GeH₃ torsion in (chloromethyl)germane: the A–E splitting

The GeH₃ group of (chloromethyl)germane (SMILES Cl[CH2][GeH3]) turns about its Ge–C bond. In cm⁻¹, on 2π-periodic functions,

H = −3.29 d²/dφ² + V, V = 633(1 − cos 3φ)/2 + 4(1 − cos 6φ)/2.

V was fitted to MP2/def2-TZVPP energies along a relaxed scan, and F = 3.29 comes from the reduced moment of inertia; the rounded numbers define H.

H mixes the waves exp(imφ) only within a class of m modulo 3. Let E_A and E_E be the lowest levels for m ≡ 0 and m ≡ 1, and bound δ = E_E − E_A. All claims are about this model, not about experiment.

Bounds, including derived ones, are rounded outwards (lower ones down, upper ones up). Widths, ratios and the difference of two Ritz values come from the printed numbers.

With c = cos 3φ, V = 320.5 − 316.5c − 4c² ≥ 0. The positive function exp(bc) has local energy Hψ/ψ = V + 29.61(bc − b²(1 − c²)). At b = 2.2 that is 177.1876 − 251.358c + 139.3124c², least at c = 0.902, so by Barta's inequality both levels are at least 63.80.

In plane waves the diagonal is 3.29m² + 318.5, and m is coupled to m ± 3 by −158.25 and to m ± 6 by −1. For E_E keep the 5 waves m = −5, −2, 1, 4, 7, whose diagonal entries are 400.75, 331.66, 321.79, 371.14, 479.71. The lowest eigenvector of this block is about (0.273, 0.558, 0.633, 0.429, 0.169), and gives E_E ≤ 74.2.

Since V ≥ 0 and E_E ≤ 74.2, on the omitted waves H − E_E is at least the diagonal matrix 3.29m² − 74.2, which is 136.36 at m = −8, 254.8 at m = 10, 323.89 at m = −11 and 481.81 at m = 13, and larger beyond. Eliminating them (a Schur complement) therefore takes at most Σₘ H_am H_mb/(3.29m² − 74.2) from the block, as a matrix in a and b. The corners lose 158.25²/136.36 + 1²/323.89 = 183.66 at m = −5 and 158.25²/254.8 + 1²/481.81 = 98.287 at m = 7; the off-diagonal entries beside them lose 1.16 and 0.621, and the diagonal loses 0.00733 at m = −2 and 0.00392 at m = 4. With 43.1 subtracted from its diagonal, the lowered block has the positive pivots 174.0, 142.5, 100.9, 76.33, 1.0. So E_E ≥ 43.1.

Keeping more waves of least |m| in each class gives (fewer than 3 do not bound δ, and are left out):

waves | E_A | E_E | δ | width/final δ | time
3 | [−2222, 109] | ≤ 111.1 | no bound | – | 5 ms
5 | [55.1, 73.1] | [43.1, 74.2] | [−30, 20] | 4200000 | 20 ms
7 | [66.89, 67.75] | [66.5, 68.0] | [−1.3, 1.2] | 210000 | 30 ms
9 | [67.268, 67.297] | [67.260, 67.311] | [−0.037, 0.043] | 6800 | 40 ms
11 | [67.27761, 67.27816] | [67.2774, 67.2786] | [−0.0008, 0.0010] | 150 | 70 ms
13 | [67.2777421, 67.2777485] | [67.277752, 67.277768] | [0.3×10⁻⁵, 2.6×10⁻⁵] | 1.9 | 90 ms
15 | [67.277743306, 67.277743355] | [67.27775513, 67.27775527] | [1.177×10⁻⁵, 1.197×10⁻⁵] | 0.017 | 100 ms
17 | [67.27774331359, 67.27774331384] | [67.27775515172, 67.27775515249] | [1.18378×10⁻⁵, 1.18389×10⁻⁵] | 9.3×10⁻⁵ | 200 ms

With 3 waves the omitted floor, 82.25 at |m| = 5, is not above the rounded upper bound 111.1, so E_E has no Schur bound. Barta's bound misses E_A by 3.5, or 300000 times δ, and the Schur bound overtakes it with 7 waves. The two levels' brackets separate with 13 waves. The difference of two Ritz values is no bound: with 11 waves it is 0.00044. For (chloromethyl)germane the splitting is 354.88 to 354.93 kHz, 3.60×10⁻⁶ of the free rotor's value 3.29 cm⁻¹.

Changing one thing at a time:

change | waves | E_A | δ | lower end/1.18378×10⁻⁵
GeD₃ (F = 1.95) | 23 | [52.162, 52.163] | [4.084×10⁻⁸, 4.085×10⁻⁸] | 0.00345
GeT₃ (F = 1.49) | 25 | [45.731, 45.732] | [1.190×10⁻⁹, 1.191×10⁻⁹] | 0.000101
cos 6φ term dropped | 17 | [66.547, 66.548] | [1.24508×10⁻⁵, 1.24515×10⁻⁵] | 1.05
coefficient 633 lowered to 540 | 17 | [62.093, 62.094] | [4.286×10⁻⁵, 4.287×10⁻⁵] | 3.62
coefficient 633 raised to 730 | 19 | [72.297, 72.298] | [3.378×10⁻⁶, 3.379×10⁻⁶] | 0.285

Without the term in cos 6φ H is Mathieu's operator with q = 633/29.61 ≈ 21.3779. The deep-well formula 177.66·√(2/π)·q^(3/4)·exp(−4√q) gives 1.309×10⁻⁵, which is 1.05 times the certified 1.24508×10⁻⁵.

Gaps and ratios use the printed bounds unless stated. Intermediate decimals and uncertified values are each rounded from full precision. The final splitting is the row with 17 waves.